Choosing moments to bound the energy of pteridine in the Hubbard model

The molecule is C₆H₄N₄, with the SMILES c1cnc2ncncc2n1. Its 10 heavy atoms, numbered in that order, have one π orbital each, and the 11 bonds are 1–2–…–10, 1–10 and 4–9. The Hamiltonian is H = −t Σ hᵢⱼ + Σ εᵢnᵢ + U Σ nᵢ↑nᵢ↓, where hᵢⱼ = Σσ (c†ᵢσ cⱼσ + h.c.) hops along a bond. Here t = 1 and U = 1, so energies are in units of t. The site energy εᵢ is −0.5 on nitrogens 3, 5, 7 and 10, and 0 elsewhere.

E₀ is the lowest energy of this finite lattice model with 10 π electrons. Which of 11 families of constraints raise a lower bound on it most cheaply?

Bounds are rounded outwards (lower ones down, upper ones up). Unless stated otherwise, gaps and percentages come from the printed numbers.

The Hückel levels are −2.484, −1.842, −1.583, −1.103, −0.919, 0.332, 0.910, 1.077, 1.455 and 2.158, so 10 free electrons close a shell below a gap of 1.251, at a total of −15.86. With the interaction, the best determinant found gives E₀ ≤ −13.31940, and a Lanczos vector of spin 0 over 63,504 determinants gives E₀ ≤ −13.47744. Their difference, 0.15804, serves as the correlation energy.

A ground state makes the matrix ⟨A†B⟩ positive semidefinite for A, B in any list of operators, and has ⟨A†(Σnᵢ − 10)⟩ = 0, so the least ⟨H⟩ under these conditions is a lower bound. The first list has 1, cᵢσ, nᵢ, nᵢ↑nᵢ↓, cᵢ↑cᵢ↓, the spins Sᵢ and their adjoints. Averaging over spin rotations leaves 335 unknown moments, and the bound is −15.68324. No state has the optimal moments found. They make atom 1 empty, single and double with probabilities p₀ = 0.000, p₁ = 1.000 and p₂ = 0.000, for which Cauchy–Schwarz limits √(⟨h₁₂⟩² + ⟨h₁,₁₀⟩²) to √(8p₁)(√p₀ + √p₂) = 0.00, yet they have √(1.206² + 1.449²) = 1.89.

At atom 4 the equations of motion are
  [c₄↑, H] = −c₃↑ − c₅↑ − c₉↑ + n₄↓c₄↑,
  [n₄↓c₄↑, H] = n₄↓c₄↑ − (n₄↓c₃↑ − S⁻₄c₃↓ + c†₃↓c₄↑c₄↓) − (n₄↓c₅↑ − S⁻₄c₅↓ + c†₅↓c₄↑c₄↓) − (n₄↓c₉↑ − S⁻₄c₉↓ + c†₉↓c₄↑c₄↓).
They suggest some of these 11 candidates, each taken together with adjoints, spin-rotated images and i ↔ j:
- Hubbard operators: nᵢ↓cᵢ↑ on the 10 atoms
- hops: Σσ c†ᵢσ cⱼσ on the 11 bonds
- spin-flip hops: c†ᵢ↑cⱼ↓ on the 11 bonds
- spin-dressed electrons: Sᶻᵢcⱼ↑ + S⁻ᵢcⱼ↓ on the 11 bonds
- charge-dressed electrons: nᵢcⱼ↑ on the 11 bonds
- electron triples: cᵢ↑cᵢ↓cⱼ↑ on the 11 bonds
- spin-dressed Hubbard operators: Sᶻᵢ(nⱼ↓ − ½)cⱼ↑ + S⁻ᵢ(nⱼ↑ − ½)cⱼ↓ on the 11 bonds
- distant spin dressings: Sᶻᵢcₖ↑ + S⁻ᵢcₖ↓ on the 14 pairs i, k two bonds apart
- distant pair dressings: c†ₖ↓cᵢ↑cᵢ↓ on the 14 pairs i, k two bonds apart
- two-site density matrices: ρ ⪰ 0 on the 11 bonds
- three-site density matrices: ρ ⪰ 0 on the 14 connected triples

Each round tries every candidate left. The table gives the share of the remaining gap that it closes, and in brackets the moments that it adds. Of those that close at least 2% and a third of the round's largest share, the best per added moment is kept. A row ends when its family is kept, and too large means over 3500 moments. We stop after six rounds. Figures for sets whose bounds aren't printed use unrounded values.

candidate | round 1 | round 2 | round 3 | round 4 | round 5 | round 6
Hubbard operators | 95% (135)
hops | 35% (308) | 0% (286) | 0.1% (286) | 1% (258) | 19% (202)
spin-flip hops | 0.2% (220) | 0% (198) | 0.1% (170) | 1% (134) | 2% (106) | 6% (106)
spin-dressed electrons | 0% (415) | 53% (558)
charge-dressed electrons | 53% (415) | 26% (558) | 11% (900) | too large | too large | too large
electron triples | 0% (284) | 0% (262) | 0% (248) | 0% (248) | 0.3% (164) | 0% (164)
spin-dressed Hubbard operators | 0% (471) | 24% (558) | 23% (830) | too large | too large | too large
distant spin dressings | 0% (602) | 24% (748) | 37% (1216)
distant pair dressings | 0% (560) | 7% (756) | 12% (1198) | too large | too large | too large
two-site density matrices | 29% (33) | 0% (0) | 0.3% (0) | 0% (0) | 0% (0) | 0% (0)
three-site density matrices | 64% (1027) | 11% (952) | 7% (798) | 10% (742)

round | added | moments | largest block | seconds for the kept set | E₀ ≥ | gap/correlation energy
1 | Hubbard operators | 470 | 20 | 0.07 | −13.58147 | 66%
2 | spin-dressed electrons | 1028 | 42 | 0.5 | −13.52681 | 31%
3 | distant spin dressings | 2244 | 70 | 2.9 | −13.50867 | 20%
4 | three-site density matrices | 2986 | 70 | 7.8 | −13.50548 | 18%
5 | hops | 3188 | 70 | 9.0 | −13.50016 | 14%
6 | spin-flip hops | 3294 | 70 | 9.5 | −13.49890 | 14%

The spin-dressed electrons work together with the Hubbard operators: they raise the bound by under 0.001 in round 1, but by 0.05466 in round 2. Once the Hubbard operators are in, the gain from three-site density matrices falls from 1.418 to 0.012. Leaving one family out of the final set multiplies its gap by 5.6 (Hubbard operators), 2.3 (spin-dressed electrons), 1.95 (distant spin dressings), 1.39 (three-site density matrices), 1.27 (hops) and 1.06 (spin-flip hops).

Here are some uncertified moments of the optima found, beside the trial state's. Spin correlations are left out where the energy needn't fix them yet.

moment | round 1 | round 2 | round 6 | trial state
⟨n₁⟩ | 0.925 | 0.924 | 0.923 | 0.923
⟨n₂⟩ | 0.913 | 0.910 | 0.909 | 0.908
⟨n₃⟩ | 1.120 | 1.119 | 1.120 | 1.121
⟨n₄⟩ | 0.919 | 0.921 | 0.921 | 0.920
⟨n₅⟩ | 1.147 | 1.151 | 1.153 | 1.155
⟨n₆⟩ | 0.885 | 0.886 | 0.885 | 0.884
⟨n₇⟩ | 1.134 | 1.135 | 1.136 | 1.137
⟨n₁↑n₁↓⟩ | 0.162 | 0.172 | 0.175 | 0.179
⟨n₂↑n₂↓⟩ | 0.157 | 0.166 | 0.169 | 0.173
⟨n₃↑n₃↓⟩ | 0.258 | 0.269 | 0.275 | 0.280
⟨n₄↑n₄↓⟩ | 0.169 | 0.180 | 0.183 | 0.187
⟨n₅↑n₅↓⟩ | 0.275 | 0.288 | 0.294 | 0.300
⟨n₆↑n₆↓⟩ | 0.145 | 0.156 | 0.159 | 0.163
⟨n₇↑n₇↓⟩ | 0.272 | 0.282 | 0.286 | 0.291
⟨h₁₂⟩ | 1.183 | 1.179 | 1.172 | 1.172
⟨h₁,₁₀⟩ | 1.402 | 1.415 | 1.422 | 1.428
⟨h₂₃⟩ | 1.399 | 1.411 | 1.417 | 1.423
⟨h₃₄⟩ | 1.091 | 1.093 | 1.091 | 1.090
⟨h₄₅⟩ | 1.089 | 1.089 | 1.087 | 1.085
⟨h₄₉⟩ | 1.017 | 1.025 | 1.031 | 1.036
⟨h₅₆⟩ | 1.394 | 1.405 | 1.412 | 1.418
⟨S₁·S₂⟩ | – | −0.170 | −0.162 | −0.157
⟨S₁·S₁₀⟩ | – | −0.245 | −0.241 | −0.237
⟨S₂·S₃⟩ | – | −0.243 | −0.239 | −0.235
⟨S₃·S₄⟩ | – | −0.144 | −0.139 | −0.133
⟨S₄·S₅⟩ | – | −0.143 | −0.137 | −0.132
⟨S₄·S₉⟩ | – | −0.124 | −0.118 | −0.119

With the multipliers checked in interval arithmetic, the families kept give −13.49890 ≤ E₀ ≤ −13.47744. For other values of U, here is the bracket with the first list and Hubbard operators, and the share of it that one more family closes.

U | 2 | 4 | 8 | 16
E₀ ≤ | −11.439 | −8.423 | −5.584 | −3.854
E₀ ≥ | −11.802 | −9.327 | −6.687 | −4.618
hops | 0% | 0% | 0% | 0%
spin-flip hops | 0% | 0% | 0% | 0%
spin-dressed electrons | 55% | 51% | 51% | 54%
charge-dressed electrons | 24% | 21% | 19% | 16%
electron triples | 0% | 0% | 0% | 0%
spin-dressed Hubbard operators | 24% | 29% | 47% | 57%
distant spin dressings | 23% | 20% | 16% | 10%
distant pair dressings | 5% | 2% | 0.4% | 0.1%
two-site density matrices | 0% | 0% | 0% | 0%
three-site density matrices | 14% | 19% | 31% | 45%